Testing the largest local energy for a quadratic-plus-sextic potential in three dimensions

(a) A particle in three dimensions has H = −∇² + V with V = r⁶/2 − 9r² (ħ²/2m = 1). E₀ is its lowest energy with angular momentum ℓ = 2. Writing ψ = r²Yf(r), with Y a spherical harmonic, makes f a radial function in 7 dimensions, with ∇²f = f″ + 6f′/r and weight r⁶. Let φ > 0 stand for f and have −φ′/φ = W, where W = 3r³/2 − r/2. Prove or refute the claim E₀ ≤ sup Hφ/φ.
(b) As in (a), with V = 4r⁶ − 9r² and W = 2r³ + r.
(c) As in (a), with V = 9r⁶ − 9r² and W = 3r³ + 4r.

Bounds are rounded outwards (lower ones down, upper ones up). Gaps and percentages come from the rounded numbers as printed.

(a) The local energy is U = Hφ/φ = V + div W − W², where div W = W′ + 6W/r. Here
  div W = 27r²/2 − 7/2 and W² = 9r⁶/4 − 3r⁴/2 + r²/4
  U = −7r⁶/4 + 3r⁴/2 + 17r²/4 − 7/2
  3/4 − U = 7r⁶/4 − 3r⁴/2 − 17r²/4 + 17/4 = (r² − 5/4)²(7r²/4 + 383/192) + (169/192)(r² − 59/52)² ≥ 0
so sup U ≤ 3/4 = 0.75. As φ = e^(r²/4 − 3r⁴/8) decays, its energy is an average of U, and the claim is true.

The other half of Barta's inequality, E₀ ≥ inf U, holds for any other W too, and needs no decay. With W = br³ + ar, U = (1/2 − b²)r⁶ − 2abr⁴ + (−a² + 9b − 9)r² + 7a, and inf U is largest near a = −0.391 and b = 0.707. For W = 7r³/10 − 2r/5,
  div W = 63r²/10 − 14/5 and W² = 49r⁶/100 − 14r⁴/25 + 4r²/25
  U = r⁶/100 + 14r⁴/25 − 143r²/50 − 14/5
  U + 19/3 = r⁶/100 + 14r⁴/25 − 143r²/50 + 53/15 = (1/100)r²(r² − 2)² + (3/5)(r² − 29/12)² + 7/240 ≥ 0
so E₀ ≥ −19/3 > −6.34.

Upper bound. Take f = χ = r⁵ e^(−7r²/4), so that f′/χ = 5/r − 7r/2. Averaging over the normalized χ², ⟨rⁿ⁺²⟩/⟨rⁿ⟩ = (n + 17)/7, so ⟨1/r²⟩ = 7/15, ⟨r²⟩ = 17/7 and ⟨r⁶⟩ = 969/49. Then
  kinetic = ⟨49r²/4 − 35 + 25/r²⟩ = 119/4 − 35 + 35/3 = 77/12
  potential = ⟨r⁶/2 − 9r²⟩ = 969/98 − 153/7 = −1173/98
and E₀ ≤ 77/12 − 1173/98 = −3265/588 < −5.55.

So −6.34 ≤ E₀ ≤ −5.55, a gap of 8.9% of the height above the bottom of the well (8.86). Numerically (uncertified) E₀ ≈ −5.837. On the same scale the lower bound misses it by 5.7%, and the upper bounds 0.75 and −5.55 by 74% and 3.2%.

(b) Here
  div W = 18r² + 7 and W² = 4r⁶ + 4r⁴ + r²
  U = −4r⁴ + 8r² + 7
  11 − U = 4r⁴ − 8r² + 4 = 4(r² − 1)² ≥ 0
so sup U ≤ 11. As φ = e^(−r⁴/2 − r²/2) decays, its energy is an average of U, and the claim is true.

With W = br³ + a, U = (4 − b²)r⁶ − 2abr³ + (9b − 9)r² − a² + 6a/r, and inf U is largest near a = 1.00 and b = 1.98. For W = 59r³/30 + 31/30,
  div W = 177r²/10 + 31/(5r) and W² = 3481r⁶/900 + 1829r³/450 + 961/900
  U = 119r⁶/900 − 1829r³/450 + 87r²/10 − 961/900 + 31/(5r)
  r(U − 79/8) = 119r⁷/900 − 1829r⁴/450 + 87r³/10 − 19697r/1800 + 31/5 = (r − 1)²[(r − 3/2)²(119r³/900 + 119r²/180 + 833r/400 + 551/450) + 3167r/14400 + 2351/800] + (49/160)(r − 9/7)² ≥ 0
so E₀ ≥ 79/8 > 9.87.

Upper bound. Take f = (1 + 20r²/3)χ with χ = e^(−5r²/2), so that f′/χ = 25r/3 − 100r³/3. Averaging over the normalized χ², ⟨rⁿ⁺²⟩/⟨rⁿ⟩ = (n + 7)/10, so ⟨r²⟩ = 7/10, ⟨r⁴⟩ = 63/100, ⟨r⁶⟩ = 693/1000, ⟨r⁸⟩ = 9009/10000 and ⟨r¹⁰⟩ = 27027/20000. Then
  norm = ⟨400r⁴/9 + 40r²/3 + 1⟩ = 28 + 28/3 + 1 = 115/3
  kinetic = ⟨10000r⁶/9 − 5000r⁴/9 + 625r²/9⟩ = 770 − 350 + 875/18 = 8435/18
  potential = ⟨1600r¹⁰/9 + 160r⁸/3 − 396r⁶ − 120r⁴ − 9r²⟩ = 6006/25 + 6006/125 − 68607/250 − 378/5 − 63/10 = −1701/25
and E₀ ≤ (8435/18 − 1701/25)/(115/3) < 10.45.

So 9.87 ≤ E₀ ≤ 10.45, a gap of 3.8% of the height above the bottom of the well (15.4). Numerically (uncertified) E₀ ≈ 10.229. On the same scale the lower bound misses it by 2.3%, and the upper bounds 11.00 and 10.45 by 5.0% and 1.4%.

(c) Here
  div W = 27r² + 28 and W² = 9r⁶ + 24r⁴ + 16r²
  U = −24r⁴ + 2r² + 28
  225/8 − U = 24r⁴ − 2r² + 1/8 = 8(r² − 1/8)² + 16r⁴ ≥ 0
so sup U ≤ 225/8 < 28.13. As φ = e^(−3r⁴/4 − 2r²) decays, its energy is an average of U, and the claim is true.

With W = br³ + ar, U = (9 − b²)r⁶ − 2abr⁴ + (−a² + 9b − 9)r² + 7a, and inf U is largest near a = 2.25 and b = 2.10. For W = 2r³ + 9r/4,
  div W = 18r² + 63/4 and W² = 4r⁶ + 9r⁴ + 81r²/16
  U = 5r⁶ − 9r⁴ + 63r²/16 + 63/4
  U − 125/8 = 5r⁶ − 9r⁴ + 63r²/16 + 1/8 = 5r²(r² − 11/12)² + (1/6)(r² − 19/24)² + 71/3456 ≥ 0
so E₀ ≥ 125/8 > 15.62.

Upper bound. Take f = (1 + 6r²)χ with χ = e^(−3r²), so that f′/χ = 6r − 36r³. Averaging over the normalized χ², ⟨rⁿ⁺²⟩/⟨rⁿ⟩ = (n + 7)/12, so ⟨r²⟩ = 7/12, ⟨r⁴⟩ = 7/16, ⟨r⁶⟩ = 77/192, ⟨r⁸⟩ = 1001/2304 and ⟨r¹⁰⟩ = 5005/9216. Then
  norm = ⟨36r⁴ + 12r² + 1⟩ = 63/4 + 7 + 1 = 95/4
  kinetic = ⟨1296r⁶ − 432r⁴ + 36r²⟩ = 2079/4 − 189 + 21 = 1407/4
  potential = ⟨324r¹⁰ + 108r⁸ − 315r⁶ − 108r⁴ − 9r²⟩ = 45045/256 + 3003/64 − 8085/64 − 189/4 − 21/4 = 11277/256
and E₀ ≤ (1407/4 + 11277/256)/(95/4) = 20265/1216 < 16.67.

So 15.62 ≤ E₀ ≤ 16.67, a gap of 5.3% of the height above the bottom of the well (19.7). Numerically (uncertified) E₀ ≈ 16.259. On the same scale the lower bound misses it by 3.2%, and the upper bounds 28.13 and 16.67 by 60% and 2.1%.